Casimir bounds for Fe₅ as a sulfide-bridged cubane with a dangling site

Sites 1, 2, 3, 4 are Fe³⁺ (s = 5/2); site 5 is Fe²⁺ (s = 2). H = Σ J Sᵢ·Sⱼ over 7 bonds (model values, cm⁻¹):
J = 250 on 1–2, 1–3, 1–4, 2–3, 2–4, 3–4
J = 150 on 4–5
Bound E₀, the lowest of its 6480 energies, by splitting H into solvable pieces.

Bounds are rounded outwards (lower ones down, upper ones up). Gaps, the slack and its shares come from the printed numbers.

If H is a sum of pieces, E₀ is at least the sum of their lowest eigenvalues. S(A) sums the spins on the sites A, so S(A)² = Σ s(s+1) + 2Σ Sᵢ·Sⱼ. Two such spins of sizes a and b, coupled to c (written a ⊗ b → c), have S(A)·S(B) = [c(c+1) − a(a+1) − b(b+1)]/2. Images are under the 6 symmetries generated by (2 3) and (1 2).

Minimizing each bond, E₀ ≥ −6×250×(5/2)×(5/2 + 1) − 150×2×(5/2 + 1) = −14175. That would need S₄·S(1,2,3,5) = −3×8.75 − 7 = −33.25, below its minimum −26.25.

A star is a site with some of its neighbours. A linear program shares the couplings among stars:
  125 S₄·S(1,2,3,5) ≥ −125×(5/2)×(19/2 + 1) = −3281.25
  125 S₁·S(2,3,4) ≥ −125×(5/2)×(15/2 + 1) = −2656.25; likewise S₂·S(1,3,4) and S₃·S(1,2,4)
  25 S₄·S₅ ≥ −25×2×(5/2 + 1) = −175
Pairs in several pieces get their full J: 2×125 = 250 on 1–2, 1–4; 125 + 25 = 150 on 4–5 (and pairs equivalent by symmetry). So E₀ ≥ −3281.25 − 3×2656.25 − 175 = −11425. No weights do better: ⟨Sᵢ·Sⱼ⟩ = −89/12 on 1–2, 1–3, 2–3; −77/12 on 1–4, 2–4, 3–4; −7 on 4–5 obeys all such inequalities at this energy. But it makes S(1,2,3,4)² = 35 + 2×(−3×89/12 − 3×77/12) = −48, below its minimum 0.

Adding triangles and tetrahedra:
  125 S(1,2,3,4)² ≥ 0
  150 S₄·S₅ ≥ −150×2×(5/2 + 1) = −1050
Subtract the squares' s(s+1) terms, 500×8.75 = 4375. So E₀ ≥ −1050 − 4375 = −5425. Bicliques such as S(1,2)·S(3,4) gain nothing.

S(A)², S(B)² and S(A)·S(B) commute, so mixed pieces are solvable too, bonded or not:
  150 S₄·S(1,2,3,5) + 35 S(1,2,3,5)² is least at 5/2 ⊗ 9/2 → 2: 150×(−13.75) + 35×24.75 = −1196.25
  100 S₄·S(1,2,3) + 65 S(1,2,3)² is least at 5/2 ⊗ 5/2 → 0: 100×(−8.75) + 65×8.75 = −306.25
  −70 S₅·S(1,2,3) + 25 S(1,2,3)² is least at 2 ⊗ 5/2 → 9/2: −70×5 + 25×8.75 = −131.25
Pairs in several pieces get their full J: 130 + 70 + 50 = 250 on 1–2; 150 + 100 = 250 on 1–4; 70 − 70 = 0 on 1–5. Subtract the squares' s(s+1) terms, 375×8.75 + 35×6 = 3491.25. So E₀ ≥ −1196.25 − 306.25 − 131.25 − 3491.25 = −5125.

Any state's mean energy bounds E₀ from above. A collinear state with 2, 4 down frustrates 1–3, 2–4 and gives −4×1562.5 − 750 + 2×1562.5 = −3875. In a coupled state Sᵢ acts as gᵢS(A) (projection theorem), with g = 1 at first. Joining A to B adds the energy K times the product S(A)·S(B), where K = Σ J gᵢgⱼ over the bonds between them:
  Align S(2,5) to 9/2: g = 4/9 for s = 2 and 5/9 for s = 5/2.
  S₁ with S₃, 5/2 ⊗ 5/2 → 0: product (0 − 8.75 − 8.75)/2 = −8.75, K = 250, energy −2187.5.
  S(2,5) with S₄, 9/2 ⊗ 5/2 → 2: product (6 − 24.75 − 8.75)/2 = −13.75, K = 250×(5/9) + 150×(4/9) = 1850/9, energy −50875/18.
So E₀ ≤ −2187.5 − 50875/18 = −45125/9, with S = 2 carried by S(2,4,5).

method | certified E₀ | relative gap to −5031.3
7 bonds | ≥ −14175.0 | 182%
+ 23 stars | ≥ −11425.0 | 127%
+ 5 triangles and tetrahedra | ≥ −5425.0 | 7.8%
+ 3 bicliques | ≥ −5425.0 | 7.8%
3 pieces as above | ≥ −5125.0 | 1.9%
SDP, ⟨O†O⟩ ≥ 0 for O linear in the spins (4 moments, <0.1 s) | ≥ −5461.9 | 8.6%
SDP, O quadratic (20 moments, <0.1 s) | ≥ −5051.1 | 0.39%
collinear | ≤ −3875.0 | 23%
coupled | ≤ −5013.8 | 0.35%
diagonalization (blocks ≤ 105, <0.1 s) | −5031.4 to −5031.3 | 0

Uncertified ⟨Sᵢ·Sⱼ⟩, averaged over images, in one of the degenerate ground states (coupled state in brackets): −2.92 (−2.92) on 1–2, −2.65 (−2.55) on 1–4, −5.71 (−6.11) on 4–5. The last split's slack, −5031.3 + 5125 = 93.7, divides among its pieces by how far their means in that state (from unrounded correlations) exceed their minima:
piece | mean | minimum | share with images
100 S₄·S(1,2,3) + 65 S(1,2,3)² | −226.3 | −306.25 | 85%
150 S₄·S(1,2,3,5) + 35 S(1,2,3,5)² | −1189.0 | −1196.25 | 8%
−70 S₅·S(1,2,3) + 25 S(1,2,3)² | −124.9 | −131.25 | 7%

Diagonalization finds S = 2 for the ground state. It puts other total spins, led by 1, above −4993.6, so at least 37.7 cm⁻¹ higher.